The saturation field of the spin-(1, ½, 1) Heisenberg chain of edge-sharing pentagons

Each cell n ∈ ℤ has spins aₙ, bₙ and cₙ of lengths 1, ½ and 1 (ħ = 1), and

H = H₀ − h Sᶻ_total, with H₀ = Σₙ [aₙ·bₙ₊₁ + 0.5 (bₙ·cₙ + cₙ·aₙ₊₁ + aₙ·bₙ)].

Bracket h_sat, the least h at which the polarized state is a ground state.

Upper bounds are rounded up.

The polarized state has ⟨H₀⟩ = 1/2 + 2 × 0.5 × 1/2 + 0.5 × 1 = 1.5 per cell. A magnon (one spin lowered by a step) of momentum k costs an eigenvalue of h + T, where the Hermitian matrix T has

T_aa = −1.25, T_bb = −2, T_cc = −0.75, T_ab = √2 (0.25 + 0.5 e^(ik)), T_ac = 0.5 e^(−ik), T_bc = 0.25√2.

With u = cos k, det(h + T) = h³ − 4h² − 0.5uh + 3.9375h + 0.5u² + 0.5u − 1. This is h(h − 2.75)(h − 1.25) at k = 0 and h³ − 4h² + 4.4375h − 1 at k = π. Over all k, the largest root in h occurs at k ≈ 0.160π. Below it a magnon lowers the energy, so h_sat ≥ h₁ ≈ 2.75186.

For each spin let ν = s − Sᶻ and β = S⁺/√(2s). Then, summing the quadratic form over sites, H = const + β†(h + T)β + V, with

V = Σₙ [ν(aₙ)ν(bₙ₊₁) + 0.5 [ν(bₙ)ν(cₙ) + ν(cₙ)ν(aₙ₊₁) + ν(aₙ)ν(bₙ)] + (h − 1.25) ν(aₙ)(ν(aₙ) − 1)/2 + (h − 0.75) ν(cₙ)(ν(cₙ) − 1)/2].

Every part is nonnegative at h₁, so h_sat = h₁ exactly.

For comparison, H is the sum of the translates of

K = a₁·b₂ + (1/2) (b₁·c₁ + c₁·a₂) + (1/4) (a₁·b₁ + a₂·b₂) − h[(1/2) (aᶻ₁ + aᶻ₂ + bᶻ₁ + bᶻ₂) + cᶻ₁],

whose polarized state lies below all its states with 1, 2, 3 and 4 magnons beyond h ≈ 3.4802, 2.586, 2.117 and 1.787 respectively (no larger number needs more than the highest of these), so h_sat ≤ 3.481. Adding to K the best terms that cancel between translates gives 2.75187.

With coupling g on bₙ·cₙ + cₙ·aₙ₊₁ + aₙ·bₙ, the cluster c₁…c₃ confirms each h₁ as h_sat to 0.00001:

g | h₁ | reached at
−0.5 | 0.9572 | k ≈ 0.760π
0.25 | 2.125 | k = 0
0.75 | 3.4136 | k ≈ 0.305π
1 | 4.1082 | k ≈ 0.368π
1.5 | (13 + √85)/4 ≈ 5.5549 | k ≈ 0.444π
2 | 7.0477 | k ≈ 0.498π